Barta's bound for the XXZ model on a 13-site fragment of the simple cubic lattice

For 13 spins 1/2, H = Σ (SᵢˣSⱼˣ + SᵢʸSⱼʸ + 2 SᵢᶻSⱼᶻ) over 18 bonds: 1–2, 1–5, 2–3, 2–6, 3–7, 4–6, 4–9, 5–6, 5–10, 6–7, 6–8, 6–11, 7–12, 8–13, 9–11, 10–11, 11–12, 11–13. Bound the lowest energy E with total Sᶻ = 1/2, and the step from E to the lowest energy with Sᶻ = 3/2.

Bounds are rounded outwards (lower ones down, upper ones up) unless marked “about”, and the stars' minima are rounded down. Errors and the step's range come from the printed bounds.

Rotating the sublattice {2,4,5,7,8,11} by π about z (Marshall) makes every exchange element −1/2, so E ≥ min Hψ/ψ for any ψ > 0 on the 1716 configurations with 6 spins down. If a counts antiparallel bonds, ψ = 1 has Hψ/ψ = 9 − 1.5a. As a is at most 18 and averages 18×2×6×7/(13×12) = 126/13, −18 ≤ E ≤ −5.538.

Take ψ = tᵃ with t = 1.34. Exchanging an antiparallel bond's spins adds −½t^(the change in a) to the diagonal energy. The worst configuration at each a:
a | configurations | down spins of the worst | Hψ/ψ
18 | 1 | {2,4,5,7,8,11} | −9 − ½(2t⁻² + 6t⁻³ + 4t⁻⁵ + 2t⁻⁶ + 3t⁻⁷ + t⁻⁹) ≥ −11.669
16 | 8 | {2,5,7,8,9,11} | −7 − ½(t² + t⁻² + 9t⁻³ + t⁻⁴ + 4t⁻⁵) ≥ −10.665
15 | 9 | {1,6,7,9,10,13} | −6 − ½(2t + t⁻¹ + 2t⁻² + 6t⁻³ + 2t⁻⁴ + 2t⁻⁵) ≥ −10.059
14 | 27 | {2,5,7,9,11,13} | −5 − ½(2t² + 3t⁻¹ + 9t⁻³) ≥ −9.786
13 | 88 | {2,5,6,7,9,13} | −4 − ½(3t + 2 + 6t⁻¹ + 2t⁻²) ≥ −9.806
12 | 136 | {2,5,6,7,9,11} | −3 − ½(t⁴ + t² + t + 1 + 8t⁻¹) ≥ −9.665
11 | 274 | {4…8,11} | −2 − ½(t⁷ + 2t + 2 + 2t⁻¹ + 4t⁻³) ≥ −9.797
10 | 351 | {2,4,6,7,8,10} | −1 − ½(t⁵ + t³ + 2t² + 3t + 3t⁻¹) ≥ −9.289
9 | 350 | {2,4…8} | −½(t⁹ + 2t² + 2t + 4t⁻¹) ≥ −11.594
8 | 294 | {1,4…8} | 1 − ½(t⁷ + 2t³ + 2t² + 3t) ≥ −9.091
7 | 111 | {1,9…13} | 2 − ½(t⁹ + t³ + 2t² + 2t + t⁻¹) ≥ −9.677
6 | 59 | {1,2,4,5,6,8} | 3 − ½(t⁷ + t⁵ + 2t³ + 2t²) ≥ −7.241
5 | 8 | {4,9…13} | 4 − ½(t⁷ + t⁴ + 2t³ + t²) ≥ −4.795
So E ≥ −11.669. Raising t worsens the row a = 9, and lowering it a = 18. Numerically, those values of a hold 0.33% and 69% of the true state's weight.

For comparison, a star of d bonds with Sᶻ = m has its lowest level at −Δ/4 − ½√((d+1)²/4 + (Δ² − 1)m²) if |m| ≤ (d − 1)/2, where Δ = 2 is the zz coupling. Its polarized states, at Δd/4, lie higher. H is the sum of the stars of 2, 3 and 5 bonds around {2,4,5,7,8,11}, with the minima −0.5 − ½√(1.5² + 3×0.5²), −0.5 − ½√(2² + 3×1²) and −0.5 − ½√(3² + 3×2²), so E ≥ −2×1.367 − 3×1.823 − 2.792 = −10.995.

The eigenvector certifies −10.15552 ≤ E ≤ −10.15551. Barta's and Rayleigh's bounds, each optimized, with parameters counted after symmetry and errors relative to that upper end:
  tᵃ (1 parameter): −11.659 (15%) and −9.339 (8.0%)
  a factor per bond and site (17 parameters, 0.2 s): −10.506 (3.5%) and −10.024 (1.3%)
  + pairs at distance 2 (32 parameters, 0.3 s): −10.271 (1.1%) and −10.118 (0.37%)
  + all pairs (36 parameters, 0.3 s): −10.270 (1.1%) and −10.121 (0.34%)
Rayleigh's best t is about 2.230, and at its unrounded value Barta's bound is about −693.2.

With 5 spins down, such functions give [−8.502, −8.191]. So by them alone the step lies between −8.502 + 10.121 = 1.619 and −8.191 + 10.27 = 2.079. That sector's eigenvector certifies [−8.25479, −8.25478], and the two eigenvectors narrow the difference to [1.90072, 1.90074].